A sum of squares for the transverse-field Ising model on a graph of seven sites and 13 bonds

Each site has a spin ½ with Pauli matrices X, Y, Z, and a string is a product of these. Enclose the lowest eigenvalue E₀ of
  (a) H = 2Z₁Z₂ + 2Z₁Z₃ + 2Z₁Z₄ + 2Z₂Z₅ + 2Z₂Z₆ + 2Z₂Z₇ + 2Z₃Z₄ + 2Z₃Z₅ + 2Z₃Z₆ + 2Z₃Z₇ + 2Z₄Z₅ + 2Z₄Z₆ + 2Z₄Z₇ − 2X₁ − 2X₂ − X₃ − X₄ − 2X₅ − 2X₆ − 2X₇
  (b) H = 2Z₁Z₂ + 2Z₁Z₃ + 2Z₁Z₄ + 2Z₂Z₅ + 2Z₂Z₆ + 2Z₂Z₇ + 2Z₃Z₄ + 2Z₃Z₅ + 2Z₃Z₆ + 2Z₃Z₇ + 2Z₄Z₅ + 2Z₄Z₆ + 2Z₄Z₇ − 5X₁ − 5X₂ − 5X₃ − 5X₄ − 5X₅ − 5X₆ − 5X₇

Bounds are rounded outwards (lower ones down, upper ones up). Unless stated otherwise, percentages come from the rounded numbers as printed.

(a) Giving each term its own lowest eigenvalue, E₀ ≥ −38. The aim is to write the energy as a constant plus squares A†A, whose means cannot be negative. H is unchanged by the site permutations (1 5 6 7), (1 5) and (3 4). Average the ground state over the group that these generate, and write ≃ between operators that then have equal means. Then H ≃ 8Z₁Z₂ + 16Z₁Z₃ + 2Z₃Z₄ − 8X₁ − 2X₂ − 2X₃. In A†A, two strings with real coefficients leave a cross term only if they commute, and a relative factor i reverses that. Take
  A₁ = 5 − 2X₂ + 2iZ₂Y₇ − iZ₃Y₇ − 2Z₂Z₃ − 3Z₂Z₄
    A₁†A₁ = 47 − 20X₂ − 24Z₂Z₃ − 30Z₂Z₄ − 8Y₂Y₇ + 12Z₃Z₄ ≃ 47 − 20X₂ − 54Z₂Z₃ − 8Y₁Y₂ + 12Z₃Z₄
  A₂ = 9 + 8Z₂Z₇ − 4X₇ − 2iY₂Z₇
    A₂†A₂ = 165 + 144Z₂Z₇ − 72X₇ − 32X₂ + 16Y₂Y₇ ≃ 165 + 144Z₁Z₂ − 72X₁ − 32X₂ + 16Y₁Y₂
  A₃ = 1 − 3X₄ + iY₁Z₄ + 3iY₄Z₅
    A₃†A₃ = 20 − 6X₄ − 6Y₁Y₄ + 18Z₄Z₅ ≃ 20 − 6X₃ − 6Y₁Y₃ + 18Z₁Z₃
  A₄ = 1 + 6Z₃Z₄ + 9Z₃Z₆ − iZ₃Y₄ − 3iZ₃Y₆ + 2Z₂Z₃
    A₄†A₄ = 132 + 12Z₃Z₄ + 18Z₃Z₆ + 4Z₂Z₃ + 108Z₄Z₆ − 12X₄ + 24Z₂Z₄ − 54X₆ + 36Z₂Z₆ + 6Y₄Y₆ ≃ 132 + 12Z₃Z₄ + 126Z₁Z₃ + 28Z₂Z₃ − 12X₃ − 54X₁ + 36Z₁Z₂ + 6Y₁Y₃
Let W = 2A₁†A₁ + A₂†A₂ + 4A₃†A₃ + 4A₄†A₄, and compare it with the energy term by term:
operator | coefficient in W | in 36H
Z₁Z₂ | 144 + 4·36 = 288 | 288
Z₁Z₃ | 4·18 + 4·126 = 576 | 576
Z₃Z₄ | 2·12 + 4·12 = 72 | 72
X₁ | −72 + 4·(−54) = −288 | −288
X₂ | 2·(−20) − 32 = −72 | −72
X₃ | 4·(−6) + 4·(−12) = −72 | −72
Z₂Z₃ | 2·(−54) + 4·28 = 4 | 0
Y₁Y₂ | 2·(−8) + 16 = 0 | 0
Y₁Y₃ | 4·(−6) + 4·6 = 0 | 0
1 | 2·47 + 165 + 4·20 + 4·132 = 867 | 0
So 36H ≃ W − 867 − 4Z₂Z₃. As ⟨W⟩ ≥ 0 and no string's mean exceeds 1 in size, E₀ ≥ (−867 − 4)/36 = −871/36 ≥ −24.1945.

For an upper bound, take these blocks side by side (unnormalized, with Z = 1 on ↑):
  |↑↑↑⟩ + 7|↑↓↑⟩ + |↑↓↓⟩ + |↓↓↑⟩ on sites 1, 3 and 5, with ⟨X₁⟩ = ⟨X₃⟩ = ⟨X₅⟩ = 7/26, ⟨Z₁⟩ = ⟨Z₅⟩ = 25/26, ⟨Z₃⟩ = −25/26, ⟨Z₁Z₃⟩ = ⟨Z₃Z₅⟩ = −12/13
  |↑↑⟩ + 7|↓↑⟩ + |↓↓⟩ on sites 2 and 6, with ⟨X₂⟩ = ⟨X₆⟩ = 14/51, ⟨Z₂⟩ = −49/51, ⟨Z₆⟩ = 49/51, ⟨Z₂Z₆⟩ = −47/51
  |↑↑⟩ + 7|↓↑⟩ + |↓↓⟩ on sites 4 and 7, with ⟨X₄⟩ = ⟨X₇⟩ = 14/51, ⟨Z₄⟩ = −49/51, ⟨Z₇⟩ = 49/51, ⟨Z₄Z₇⟩ = −47/51
A term's mean is the product of its parts' means in the blocks. This gives ⟨H⟩ = 2·(25/26)·(−49/51) + 2·(−12/13) + 2·(25/26)·(−49/51) + 2·(−49/51)·(25/26) + 2·(−47/51) + 2·(−49/51)·(49/51) + 2·(−25/26)·(−49/51) + 2·(−12/13) + 2·(−25/26)·(49/51) + 2·(−25/26)·(49/51) + 2·(−49/51)·(25/26) + 2·(−49/51)·(49/51) + 2·(−47/51) − 2·(7/26) − 2·(14/51) − 7/26 − 14/51 − 2·(7/26) − 2·(14/51) − 2·(14/51) ≤ −23.5770.

Hence −24.1945 ≤ E₀ ≤ −23.5770, a gap of 2.6% of the trial energy's depth below the spectrum's mean (at 0). Numerically (uncertified) E₀ ≈ −23.7515, so the lower bound has 72% of the slack. Of the unrounded lower bound's slack in the ground state, in shares rounded to add up, the squares in turn hold 25%, 12%, 51%, 10%, and the leftover terms 2%.

(b) Term by term, E₀ ≥ −61. Average as before. Then H ≃ 8Z₁Z₂ + 16Z₁Z₃ + 2Z₃Z₄ − 20X₁ − 5X₂ − 10X₃. Take
  A₁ = 1 + 6Z₁Z₄ + Z₃Z₄ − Z₄Z₅ − 5iY₁Z₄ + Z₂Z₄
    A₁†A₁ = 65 + 12Z₁Z₄ + 2Z₃Z₄ − 2Z₄Z₅ + 2Z₂Z₄ + 12Z₁Z₃ − 12Z₁Z₅ − 60X₁ + 12Z₁Z₂ − 2Z₃Z₅ + 2Z₂Z₃ − 2Z₂Z₅ ≃ 65 + 20Z₁Z₃ + 2Z₃Z₄ + 4Z₂Z₃ − 12Z₁Z₅ − 60X₁ + 10Z₁Z₂
  A₂ = 11 + 2Z₁Z₃ + Z₃Z₄ + Z₃Z₅ + 2Z₃Z₆ + 2Z₃Z₇ − 8X₃ − Z₂Z₃
    A₂² = 200 + 44Z₁Z₃ + 22Z₃Z₄ + 22Z₃Z₅ + 44Z₃Z₆ + 44Z₃Z₇ − 176X₃ − 22Z₂Z₃ + 4Z₁Z₄ + 4Z₁Z₅ + 8Z₁Z₆ + 8Z₁Z₇ − 4Z₁Z₂ + 2Z₄Z₅ + 4Z₄Z₆ + 4Z₄Z₇ − 2Z₂Z₄ + 4Z₅Z₆ + 4Z₅Z₇ − 2Z₂Z₅ + 8Z₆Z₇ − 4Z₂Z₆ − 4Z₂Z₇ ≃ 200 + 168Z₁Z₃ + 22Z₃Z₄ − 176X₃ − 24Z₂Z₃ + 36Z₁Z₅ − 14Z₁Z₂
  A₃ = 2Z₁ + 7Z₂ + Z₅ + 2Z₆ + 2Z₇ − 6iY₂
    A₃†A₃ = 98 + 28Z₁Z₂ + 4Z₁Z₅ + 8Z₁Z₆ + 8Z₁Z₇ + 14Z₂Z₅ + 28Z₂Z₆ + 28Z₂Z₇ − 84X₂ + 4Z₅Z₆ + 4Z₅Z₇ + 8Z₆Z₇ ≃ 98 + 98Z₁Z₂ + 36Z₁Z₅ − 84X₂
Let W = 6A₁†A₁ + A₂² + A₃†A₃:
operator | in W | in 18H
Z₁Z₂ | 6·10 − 14 + 98 = 144 | 144
Z₁Z₃ | 6·20 + 168 = 288 | 288
Z₃Z₄ | 6·2 + 22 = 34 | 36
X₁ | 6·(−60) = −360 | −360
X₂ | −84 | −90
X₃ | −176 | −180
Z₂Z₃ | 6·4 − 24 = 0 | 0
Z₁Z₅ | 6·(−12) + 36 + 36 = 0 | 0
1 | 6·65 + 200 + 98 = 688 | 0
So 18H ≃ W − 688 + 2Z₃Z₄ − 6X₂ − 4X₃. Thus E₀ ≥ (−688 − 2 − 6 − 4)/18 = −350/9 ≥ −38.8889.

For an upper bound, take these blocks side by side:
  3|↑↑⟩ + 6|↑↓⟩ + 2|↓↑⟩ + 3|↓↓⟩ on sites 1 and 3, with ⟨X₁⟩ = ⟨X₃⟩ = 24/29, ⟨Z₁⟩ = 16/29, ⟨Z₃⟩ = −16/29, ⟨Z₁Z₃⟩ = −11/29
  2|↑↑⟩ + |↑↓⟩ + 4|↓↑⟩ + 2|↓↓⟩ on sites 2 and 7, with ⟨X₂⟩ = ⟨X₇⟩ = 4/5, ⟨Z₂⟩ = −3/5, ⟨Z₇⟩ = 3/5, ⟨Z₂Z₇⟩ = −9/25
  3|↑↑⟩ + 2|↑↓⟩ + 6|↓↑⟩ + 3|↓↓⟩ on sites 4 and 5, with ⟨X₄⟩ = ⟨X₅⟩ = 24/29, ⟨Z₄⟩ = −16/29, ⟨Z₅⟩ = 16/29, ⟨Z₄Z₅⟩ = −11/29
  2|↑⟩ + |↓⟩ on site 6, with ⟨X₆⟩ = 4/5, ⟨Z₆⟩ = 3/5
This gives ⟨H⟩ = 2·(16/29)·(−3/5) + 2·(−11/29) + 2·(16/29)·(−16/29) + 2·(−3/5)·(16/29) + 2·(−3/5)·(3/5) + 2·(−9/25) + 2·(−16/29)·(−16/29) + 2·(−16/29)·(16/29) + 2·(−16/29)·(3/5) + 2·(−16/29)·(3/5) + 2·(−11/29) + 2·(−16/29)·(3/5) + 2·(−16/29)·(3/5) − 5·(24/29) − 5·(4/5) − 5·(24/29) − 5·(24/29) − 5·(24/29) − 5·(4/5) − 5·(4/5) ≤ −36.0901.

Hence −38.8889 ≤ E₀ ≤ −36.0901, a gap of 7.8% of the trial energy's depth below the spectrum's mean (at 0). Numerically E₀ ≈ −37.9283, so the upper bound has 66% of the slack. The squares hold 34%, 29%, 16%, and the leftover terms 21%.